One electron in HeH₃⁴⁺, with neighbouring nuclei 0.5 bohr apart

Nuclei of charges 2, 1, 1 and 1 are fixed with the last three 0.5 bohr from the first, along perpendicular axes. In atomic units and in the continuum, an electron has h = −∇²/2 − Σ Zₖ/rₖ. Bound its lowest level E.

Final and intermediate bounds are rounded outwards (lower ones down, upper ones up), with their coefficients and those of P rounded in the safe direction and distances between nuclei down. Gaps come from the printed bounds.

1. The united atom. With kinetic shares 2/5, 1/5, 1/5, 1/5, h is an average of atoms of charge 5, so E ≥ −5²/2 = −12.5.

2. One function on each nucleus. With K = (κ² − ∇²)/2, each 1/rₖ is K/κ on e^(−κrₖ) and at most K/(2κ) on its K-orthogonal complement (Coulomb Sturmians). In K's inner product their normalized overlap is S = (1 + κd)e^(−κd) at distance d. So h's nth level is at least −κ²/2 if Σ Zₖ + λₙ ≤ 2κ, where λₙ is the nth largest eigenvalue of SₖₗZₗ.
At κ = 3.91, S is at most 0.4184 (d = 0.5) and 0.2372 (d = 0.5√2), and λ₁ is at most the largest row sum with the weights 1, 0.63, 0.63, 0.63:
nucleus 1: 2 + 1.89·0.4184 ≤ 2.791
nuclei 2, 3 and 4: 1 + (2·0.4184 + 1.26·0.2372)/0.63 ≤ 2.803
As 5 + 2.803 ≤ 2·3.91, E ≥ −3.91²/2 ≥ −7.645.

3. Sharing between pairs of nuclei. Take a charge 2/3 from each end of 1–2, 1–3, 1–4 and a charge 1/6 from each end of 2–3, 2–4, 3–4, and share the kinetic energy in proportion to charge. That makes h an average of diatomics h′ with charges 5/2 and 5/2. Rounding a length down only lowers the lowest level of h′ (Lieb and Simon). Let R be a diatomic's length, and r₁ and r₂ the distances to its ends. Put ξ = (r₁ + r₂)/R, η = (r₂ − r₁)/R, x = η² and ψ = (ξ + c)^σ·e^(−pξ)P(x), with σ = 5R/(2p) − 1. Then h′ψ/ψ + 2p²/R² = (GP/P − f)/(2r₁r₂), where y = 1/(ξ + c),
f = σ[2pc + σ + 1 − 2(p(c² − 1) + cσ)y + (σ − 1)(c² − 1)y²] and GP = (1 − x)(p²P − 2P′ − 4xP″) + 4xP′.
By Barta's inequality, P > 0 and GP ≥ P·max f prove that h′ is at least −2p²/R². P comes from the power series, and a polynomial is nonnegative on [0, 1] if its coefficients' running sums are.
R = 0.5, p = 1.03: σ = 2.5/2.06 − 1 ≈ 0.21359, and c = 0.9 gives f ≤ 0.656 + 0.002y + 0.032y² ≤ 0.666 for 0 < y ≤ 1/1.9. P = 1 + 0.19x + 0.01x² has GP − 0.666P = 0.0149 + 0.034131x + 0.002378x² − 0.010609x³, with running sums 0.0149, 0.049031, 0.051409, 0.0408. So h′ ≥ −2·1.03²/0.5² ≥ −8.488.
R = 0.707, p = 1.36: σ = 3.535/2.72 − 1 ≈ 0.29963, and c = 0.9 gives f ≤ 1.123 − 0.006y + 0.040y² ≤ 1.131 for 0 < y ≤ 1/1.9. P = 1 + 0.35x + 0.04x² has GP − 1.131P = 0.0186 + 0.02191x + 0.181384x² − 0.073984x³, with running sums 0.0186, 0.04051, 0.221894, 0.14791. So h′ ≥ −2·1.36²/0.707² ≥ −7.401.
Hence E ≥ −0.8·8.488 − 0.2·7.401 ≥ −8.271.

4. A trial state. Put (1 + s)e^(−s) at the centre of charge, with s = 4r. Its kinetic energy is (3/14)·4², and its potential is 4·v(s), with v = 1/s − (1/s + 19/14 + 5s/7 + s²/7)e^(−2s).
Charge 2 at distance 0.5√0.12: s ≤ 0.69283 and v ≥ 0.60183.
Charge 3 at distance 0.5√0.72: s ≤ 1.6971 and v ≥ 0.46940.
So E ≤ (3/14)·4² − 4·(2·0.60183 + 3·0.46940) ≤ −7.018.

Result: −7.645 ≤ E ≤ −7.018. Relative to the trial state's total binding, 7.018, the gaps are 78.1% (united atom), 8.9% (Sturmians) and 17.9% (pairs of nuclei). A Gaussian basis gives −7.168 (uncertified), 0.477 above the lower bound and 0.15 below the upper. The nuclei repel by 6/0.5 + 3/(0.5√2) ≥ 16.242, so the total is at least 8.597, above the −2 of separated nuclei.

Second case. Nuclei of charges 2, 1, 1 and 1 are fixed with the last three 2 bohr from the first, along perpendicular axes.

1. The united atom. As in the last case.

2. One function on each nucleus.
At κ = 3.52, S is at most 0.0071 (d = 2) and 0.0006 (d = 2√2), and λ₁ is at most the largest row sum with the weights 1, 0.014, 0.014, 0.014:
nucleus 1: 2 + 0.042·0.0071 ≤ 2.001
nuclei 2, 3 and 4: 1 + (2·0.0071 + 0.028·0.0006)/0.014 ≤ 2.016
As 5 + 2.016 ≤ 2·3.52, E ≥ −3.52²/2 ≥ −6.196.

3. A ball around each nucleus. For any vector field F, −∇² ≥ div F − F². Take F outward, of size Z(1 − x²) with x = r/a, in disjoint balls of radius a, and zero outside. In a ball that leaves the potential −W, with W ≤ Z²(1 − x²)²/2 + 2Zx/a + Σ Zₖ/(dₖ − ax), summed over the other nuclei at distances dₖ. That sum is convex, so it lies below its chord. The resulting quartic is convex for x ≥ 0.6, and below that x² − x⁴/2 ≥ 0.82x². Outside the balls the attraction is harmonic, so it peaks on a surface, where it's below W. Hence E ≥ −max W.
Nucleus 1, a = 1.1: the chord runs from 3/2 = 1.5 to 3/0.9 ≤ 3.334, so
W ≤ 3.5 + 5.471x − 4x² + 2x⁴ ≤ max(3.5 + 0.6·5.471 − 0.36·3.28, 6.971) = 6.971.
Nuclei 2, 3 and 4, a = 0.9: the chord runs from 2/2 + 2/2.828 ≤ 1.708 to 2/1.1 + 2/1.928 ≤ 2.856, so
W ≤ 2.208 + 3.371x − x² + x⁴/2 ≤ max(2.208 + 0.6·3.371 − 0.36·0.82, 5.079) = 5.079.
So E ≥ −6.971.

4. A trial state. Put e^(−s) at nucleus 1, with s = 2r. Its kinetic energy is (1/2)·2², and its potential is 2·v(s), with v = 1/s − (1/s + 1)e^(−2s).
Charge 2 at the centre: v = 1.
Charge 3 at distance 2: s = 4 and v ≥ 0.24958.
So E ≤ (1/2)·2² − 2·(2 + 3·0.24958) ≤ −3.497.

Result: −6.196 ≤ E ≤ −3.497. Relative to the trial state's total binding, 3.497, the gaps are 257% (united atom), 77.2% (Sturmians) and 99.3% (balls). The nuclei repel by 6/2 + 3/(2√2) ≥ 4.060, so the total is at least −2.136, which doesn't exclude binding below −2.

Third case. Nuclei of charges 2, 1, 1 and 1 are fixed with the last three 3 bohr from the first, along perpendicular axes.

1. The united atom. As in the last case.

2. A ball around each nucleus.
Nucleus 1, a = 1.65: the chord runs from 3/3 = 1 to 3/1.35 ≤ 2.223, so
W ≤ 3 + 3.648x − 4x² + 2x⁴ ≤ max(3 + 3.648²/(4·3.28), 4.648) = 4.648.
Nuclei 2, 3 and 4, a = 1.35: the chord runs from 2/3 + 2/4.242 ≤ 1.139 to 2/1.65 + 2/2.892 ≤ 1.904, so
W ≤ 1.639 + 2.247x − x² + x⁴/2 ≤ max(1.639 + 0.6·2.247 − 0.36·0.82, 3.386) = 3.386.
So E ≥ −4.648.

3. A trial state. Put e^(−s) at nucleus 1, with s = 2r. Its kinetic energy is (1/2)·2², and its potential is 2·v(s), with v = 1/s − (1/s + 1)e^(−2s).
Charge 2 at the centre: v = 1.
Charge 3 at distance 3: s = 6 and v ≥ 0.16665.
So E ≤ (1/2)·2² − 2·(2 + 3·0.16665) ≤ −2.999.

Result: −4.648 ≤ E ≤ −2.999. Relative to the trial state's total binding, 2.999, the gaps are 317% (united atom) and 55.0% (balls). The nuclei repel by 6/3 + 3/(3√2) ≥ 2.707, so the total is at least −1.941, above the −2 of separated nuclei.